A three-state model of the quadrupole moment Θ_xx of 4-aminoaniline, bounded by hand

4-Aminoaniline, C₆H₈N₂, is the planar ring C(NH₂)–CH–CH–C(NH₂)–CH–CH, numbered 1 to 6 in that order, with N7 on C1 and N8 on C4. The ring atoms lie on a circle in the yz plane, with z pointing from its centre to C1 and numbers increasing from +z towards +y, and outside bonds are radial (120° angles within substituents). Its bonds, and their symmetric copies, are C1–C2 = 1.41, C2–C3 = 1.40, C1–N7 = 1.39, N–H = 1.01 and C–H = 1.09 Å. Take the Coulomb Hamiltonian Ĥ of 10 π electrons (48 more are frozen) in 8 orbitals: π₁² π₂² π₃² π₄² π₅² of Hartree–Fock (RHF) in cc-pVDZ, and the 3 virtual π combinations closest to the STO-3G space. A is the quadrupole moment Θ_xx, ½Σq(3x² − r²) over all charges q, about the centre of nuclear charge (in ea₀²).

Keep only the RHF determinant Φ and the normalized parts π₄² → π₆² of ĤΦ and π₃ → π₇ of AΦ. In that order, rounding defines a finite model. With rows separated by semicolons, the energy above Φ's, in 0.01 Eh, is
H = [0, 8, 0; 8, 66, 0; 0, 0, 47],
and A = −13.176 + 0.1B, with
B = [0, 0, 34; 0, 19, 0; 34, 0, −49].
Enclose ⟨B⟩ in the lowest eigenvector ψ of H, whose eigenvalue is E₀. Bounds are rounded outwards.

The bounds on s² and 2sΔ, and the second proof's energy U, are rounded up before they are used. Widths and the percentage come from the printed numbers.

Without its first row and column, H has Gershgorin discs that start at 66 and 47. By interlacing, its second eigenvalue is at least β = 47. The discs of B give −83 ≤ B ≤ 34. A trial vector with mean energy U and variance σ² is within an angle of ψ whose sine s obeys s² ≤ σ²/(σ² + (β − U)²). If B has mean b and variance Δ² in it, splitting ψ along and across it gives b − 2sΔ − s²(b + 83) ≤ ⟨B⟩ ≤ b + 2sΔ + s²(34 − b).

Φ itself has U = b = 0, σ² = 8² = 64 and Δ² = 34² = 1156. So s² ≤ 64/(64 + 47²) ≈ 0.0282, 2sΔ ≤ 11.5, and ⟨B⟩ lies in [−14, 13].

First-order perturbation theory gives (1, −8/66, 0/47), and 20 times that rounds to v = (20, −2, 0). Then v·v = 404, Hv = (−16, 28, 0) and Bv = (0, −38, 680), so U = −376/404 ≈ −0.93069, σ² = 1040/404 − U² ≈ 1.7081, b = 76/404 ≈ 0.188 and Δ² = 463844/404 − b² ≈ 1148. So s² ≤ 1.7081/(1.7081 + 47.931²) ≈ 0.000743, 2sΔ ≤ 1.85, and ⟨B⟩ lies in [−1.8, 2.1].

Correcting each entry but the first by its residual over H_ii − U gives (20, −2 − 26.1/66.9, 0/47.9), and 5 times that rounds to v = (100, −12, 0). Then v·v = 10144, Hv = (−96, 8, 0) and Bv = (0, −228, 3400), so U = −9696/10144 ≈ −0.95583596, σ² = 9280/10144 − U² ≈ 0.0012041, b = 2736/10144 ≈ 0.270 and Δ² = 11611984/10144 − b² ≈ 1145. So s² ≤ 0.0012041/(0.0012041 + 47.956²) ≈ 5.24×10⁻⁷, 2sΔ ≤ 0.0490, and ⟨B⟩ lies in [0.220, 0.319].

A second proof needs no gap. If H + λB − L is positive, its mean in ψ gives λ⟨B⟩ ≥ L − E₀ ≥ L − U, with U = −0.95583 from the last v. Each L is just under the lowest eigenvalue of H + λB, found numerically, at the best of 12 round λ of each sign. For λ = 0.001 and L = −0.95562 that matrix is [0.95562, 8, 0.034; 8, 66.97462, 0; 0.034, 0, 47.90662]. Eliminating from the last row up, exactly but shown rounded, leaves [0.955596, 8; 8, 66.97462], and finally 0.955596 − 8²/66.97462 ≈ 1×10⁻⁵. All pivots are positive, so ⟨B⟩ ≥ (−0.95562 + 0.95583)/0.001 = 0.21.

For λ = −0.001 and L = −0.95615 that matrix is [0.95615, 8, −0.034; 8, 66.93715, 0; −0.034, 0, 48.00515]. Eliminating from the last row up, exactly but shown rounded, leaves [0.956126, 8; 8, 66.93715], and finally 0.956126 − 8²/66.93715 ≈ 5×10⁻⁶. All pivots are positive, so ⟨B⟩ ≤ (−0.95615 + 0.95583)/(−0.001) = 0.32.

The two intervals are about equally wide. Together they put ⟨B⟩ in [0.22, 0.319], and this model's ⟨A⟩ in [−13.154, −13.1441] ea₀². Diagonalization (uncertified) gives E₀ = −0.95585, a second eigenvalue of 47.0 against β = 47, and ⟨B⟩ = 0.267, of whose size the width is 37%. With all ¹Ag states of these orbitals, ⟨A⟩ would be −12.97; the bounds cover neither the truncation nor the rounding.